A moment hierarchy for spins 5/2 on a 10-site fragment of the face-centred cubic lattice

All 10 sites have spin s = 5/2. H = Σ J Sᵢ·Sⱼ over 13 bonds:
J = 1 on 1–3, 1–4, 2–4, 3–4, 4–5, 4–6, 5–6, 5–7, 6–7, 7–8, 7–9, 7–10, 8–10
It has 6.0×10⁷ states and 16 site symmetries. Enclose its ground-state energy E₀.

Bounds, including those in the coupled state's steps, are rounded outwards (lower ones down, upper ones up). Gaps and percentages come from the printed bounds.

Luttinger–Tisza. As a matrix, J + diag(μ) ⪰ 0 for μ = 1 on {1,2,3,5,6,8,9,10} and 4 on {4,7}. Then H + ½Σ μSᵢ² is a sum of squares, and E₀ ≥ −½Σ μ s(s+1) = −½(8×1×8.75 + 2×4×8.75) ≥ −70.000. With s² instead, unentangled states have ⟨H⟩ ≥ −50.000.

Or split H into solvable pieces and their symmetry images, and add up the minima. S(A) sums the spins on the sites A:
  0.5 S(1,3,4)² ≥ 0.5×(1/2)×(3/2) = 0.375; likewise S(7,8,10)²
  0.5 S₄·S(2,5) ≥ −0.5×(5/2)×(5 + 1) = −7.5; likewise S₄·S(2,6), S₇·S(5,9) and S₇·S(6,9)
  0.25 S(4,5,6)² ≥ 0.25×(1/2)×(3/2) = 0.1875; likewise S(5,6,7)²
Pairs in several pieces get their full J: 2×0.5 = 1 on 2–4, 4–5, 5–6 (and pairs equivalent by symmetry). Subtract the squares' s(s+1) terms, 4.5×8.75 = 39.375. So E₀ ≥ 2×0.375 − 4×7.5 + 2×0.1875 − 39.375 = −68.25. Luttinger–Tisza's optimum would make 0.5 S₄·S(2,5) ≈ −8.7, below its minimum.

From above, couple spins of sizes a and b to c (a ⊗ b → c), step by step. In a coupled state Sᵢ acts as gᵢS(A) (projection theorem), with g = 1 at first. Joining A to B adds the energy K times the product S(A)·S(B), where K = Σ J gᵢgⱼ over the bonds between them:
  Align S(2,5,6) to 15/2: g = 1/3, inner bonds 1×6.25 = 6.25.
  S₁ with S₃, 5/2 ⊗ 5/2 → 2: product (6 − 8.75 − 8.75)/2 = −5.75, K = 1, energy −5.75; g scales by 1/2 and 1/2.
  S(1,3) with S(2,5,6), 2 ⊗ 15/2 → 19/2: product (99.75 − 6 − 63.75)/2 = 15, K = 0, energy 0; g scales by (6 + 15)/99.75 = 4/19 and 15/19.
  S₈ with S₁₀, 5/2 ⊗ 5/2 → 2: product (6 − 8.75 − 8.75)/2 = −5.75, K = 1, energy −5.75; g scales by 1/2 and 1/2.
  S(1,2,3,5,6) with S₄, 19/2 ⊗ 5/2 → 7: product (56 − 99.75 − 8.75)/2 = −26.25, K = 2×1×(2/19) + 3×1×(5/19) = 1, energy −26.25; g scales by (99.75 − 26.25)/56 = 21/16 and −5/16.
  S(1…6) with S₉, 7 ⊗ 5/2 → 19/2: product (99.75 − 56 − 8.75)/2 = 17.5, K = 0, energy 0; g scales by (56 + 17.5)/99.75 = 14/19 and 5/19.
  S(1…6,9) with S(8,10), 19/2 ⊗ 2 → 23/2: product (143.75 − 99.75 − 6)/2 = 19, K = 0, energy 0; g scales by (99.75 + 19)/143.75 = 19/23 and 4/23.
  S(1…6,8,9,10) with S₇, 23/2 ⊗ 5/2 → 9: product (90 − 143.75 − 8.75)/2 = −31.25, K = 2×1×(735/3496) + 2×1×(2/23) + 1×(5/23) = 1419/1748, energy < −25.368.
So E₀ ≤ 6.25 − 2×5.75 − 26.25 − 25.368 = −56.868, with S = 9.

Matrix-product states of spin 9 keeping 10 and 30 multiplets (2 s) certify E₀ ≤ −57.453 and −57.453. From below, minimize ⟨H⟩ over moments that obey ⟨O†O⟩ ≥ 0 for O in a growing span of operators, and two commutator conditions that any ground state meets. Quadratics are Sᵢ·Sⱼ, Sᵢ×Sⱼ and the symmetric traceless tensors SᵢᵃSⱼᵇ (also with i = j). Gaps are relative to the best trial energy, −57.453:
  the identity and the 10 spins, which is Luttinger–Tisza with the best μ (14 moments, <0.1 s): E₀ ≥ −70.000, gap 22%
  + quadratics on the 13 bonds (93 moments, <0.1 s): E₀ ≥ −58.493, gap 1.8%
  + quadratics on 30 pairs within distance 2 (176 moments, 0.1 s): E₀ ≥ −57.640, gap 0.33%
  + quadratics on all 45 pairs (209 moments, 0.2 s): E₀ ≥ −57.590, gap 0.24%
  + ⟨[H, Sᵢ·Sⱼ×Sₖ]⟩ = 0 (209 moments, 0.2 s): E₀ ≥ −57.589, gap 0.24%
  + ⟨[O†, [H, O]]⟩ ≥ 0 (209 moments, 0.5 s): E₀ ≥ −57.587, gap 0.23%
  + Sᵢ(Sⱼ·Sₖ) and Sᵢ·Sⱼ×Sₖ on connected sites (585 moments, 0.8 s): E₀ ≥ −57.565, gap 0.19%
So −5.7565 ≤ E₀/10 ≤ −5.7453. Entanglement gains at least −50 + 57.453 = 7.453, and the enclosure's width, 0.112, is 1.5% of that.

The quadratics gain 12.41 in reaching −57.590. That bound falls to −59.025 (12% of the gain lost) without Sᵢ·Sⱼ, falls to −67.117 (77% of the gain lost) without Sᵢ×Sⱼ and barely changes without the tensors.

Uncertified mean ⟨Sᵢ·Sⱼ⟩ in the last relaxation (trial state in brackets), for 33 of the 45 pairs:
  distance 1: −5.71 (−5.75) on 2 pairs like 1–3, −2.82 (−2.78) on 4 pairs like 1–4, −6.99 (−6.95) on 2 pairs like 2–4, −6.16 (−6.79) on 4 pairs like 4–5, 3.77 (6.25) on 5–6
  distance 2: 2.52 (2.50) on 4 pairs like 1–2, 2.24 (2.45) on 8 pairs like 1–5
  distance 3: −2.29 (−2.29) on 4 pairs like 1–7
  distance 4: 0.97 (0.96) on 4 pairs like 1–8
The pieces' gap of 19% arises as the trial state's unrounded correlations give 0.5 S(1,3,4)² ≈ 1.8 against 0.375, 0.5 S₄·S(2,5) ≈ −6.87 against −7.5 and 0.25 S(4,5,6)² ≈ 2.9 against 0.1875.

With ⟨H⟩ at most the trial energy, quadratics and commutators certify that in any ground state ⟨Sᵢ·Sⱼ⟩ on 5–6 is in [1.28, 6.25], out of [−8.75, 6.25]. Likewise 66.4 ≤ S(S+1) ≤ 98.7, so the total spin is between 8 and 9.